Smearing bounds for an electron gas in two bands

Point charges Z fill space on a rigid background of charge density −3/(4πr_s³), with Coulomb forces, in Hartree units. We bound the ground-state energy per particle, ε, at r_s = 0.3, 4, 20 and 60.

Species | Fixed share | Z | Principal masses | Statistics
A | 0.5 | 1 | 1, 1, 2 | Fermi, six flavours
B | 0.5 | 1 | 2 | Fermi, two flavours

Bounds are rounded outwards (lower ones down, upper ones up) unless marked "about", and each species' trial energy is rounded up. Gaps come from the printed numbers.

Following Lieb and Narnhofer, smear each charge over a radius R, with a share Q(y) of it within yR. By Newton's theorem that lowers the repulsion, and with the self-energies Z²α/R added the electrostatic energy is positive. Here α = (1 + ∫₀¹Q²/y² dy)/2. The background costs ZβR²/(2r_s³) more, with β = ∫₀¹y² dQ. The best R = r_s∛(Zα/β) bounds the potential energy by −cZ^(5/3)/r_s, where c = (3/2)∛(α²β).

(a) The density ∝ y(1 + 3y)(1 − y)² has Q = (105/19)y⁴ + (84/19)y⁵ − (350/19)y⁶ + (180/19)y⁷, so Q²/y² = (11025/361)y⁶ + (17640/361)y⁷ − (66444/361)y⁸ − (21000/361)y⁹ + (152740/361)y¹⁰ − (126000/361)y¹¹ + (32400/361)y¹². Then 2α = 1 + 1575/361 + 2205/361 − 22148/1083 − 2100/361 + 152740/3971 − 10500/361 + 32400/4693 = 229985/154869, and β = 70/19 + 60/19 − 525/38 + 140/19 = 15/38. So ∛(α/β) = 1.234 and c ≤ 0.9023.

(b) The density ∝ y(1 − y⁴) has Q = 2y⁴ − y⁸, so Q²/y² = 4y⁶ − 4y¹⁰ + y¹⁴. Then 2α = 1 + 4/7 − 4/11 + 1/15 = 1472/1155, and β = 4/3 − 4/5 = 8/15. So ∛(α/β) = 1.061 and c ≤ 0.9008.

(c) The density ∝ y²(1 + 5y)(1 − y)² has Q = (56/11)y⁵ + (140/11)y⁶ − (360/11)y⁷ + (175/11)y⁸, so Q²/y² = (3136/121)y⁸ + (15680/121)y⁹ − (20720/121)y¹⁰ − (81200/121)y¹¹ + (178600/121)y¹² − (126000/121)y¹³ + (30625/121)y¹⁴. Then 2α = 1 + 3136/1089 + 1568/121 − 20720/1331 − 20300/363 + 178600/1573 − 9000/121 + 6125/363 = 215276/155727, and β = 40/11 + 105/11 − 280/11 + 140/11 = 5/11. So ∛(α/β) = 1.150 and c ≤ 0.9017.

The uniform ball has α = β = 3/5 and c = 9/10, the best of these. Ideal Fermi seas, with the masses' geometric mean, bound the kinetic energy by (0.5 × 0.26560 + 0.5 × 0.34804)/r_s² = 0.30682/r_s². From above, fermions take the best of a Fermi sea, a polarized one and a polarized determinant of Gaussians on a bcc lattice. The species are either mixed but independent, or apart in neutral domains, and the table has each one's energy per particle.

r_s | 0.3 | 4 | 20 | 60
ε ≥, (a) | 0.401 | −0.2064 | −0.04435 | −0.01496
ε ≥, (b) | 0.406 | −0.2061 | −0.04428 | −0.01493
ε ≥, (c) | 0.403 | −0.2063 | −0.04432 | −0.01495
ε ≥, uniform balls | 0.409 | −0.2059 | −0.04424 | −0.01492
A mixed | 2.120 (sea) | −0.0585 (polarized) | −0.02474 (crystal) | −0.00976 (crystal)
B mixed | 2.655 (sea) | −0.0848 (crystal) | −0.02714 (crystal) | −0.01023 (crystal)
ε ≤, mixed | 2.388 | −0.0716 | −0.02594 | −0.00999
A apart | 3.637 (sea) | −0.0557 (polarized) | −0.02951 (crystal) | −0.01198 (crystal)
B apart | 4.612 (sea) | −0.0915 (crystal) | −0.03293 (crystal) | −0.01264 (crystal)
ε ≤, apart | 4.125 | −0.0736 | −0.03122 | −0.01231
best gap/(0.9/r_s) | 66% | 59% | 29% | 17%

With each species in its own neutral domain, the kinetic bound becomes about 0.48705/r_s², so ε ≥ 2.411 at r_s = 0.3. That exceeds the upper bound, so there they don't separate in that way.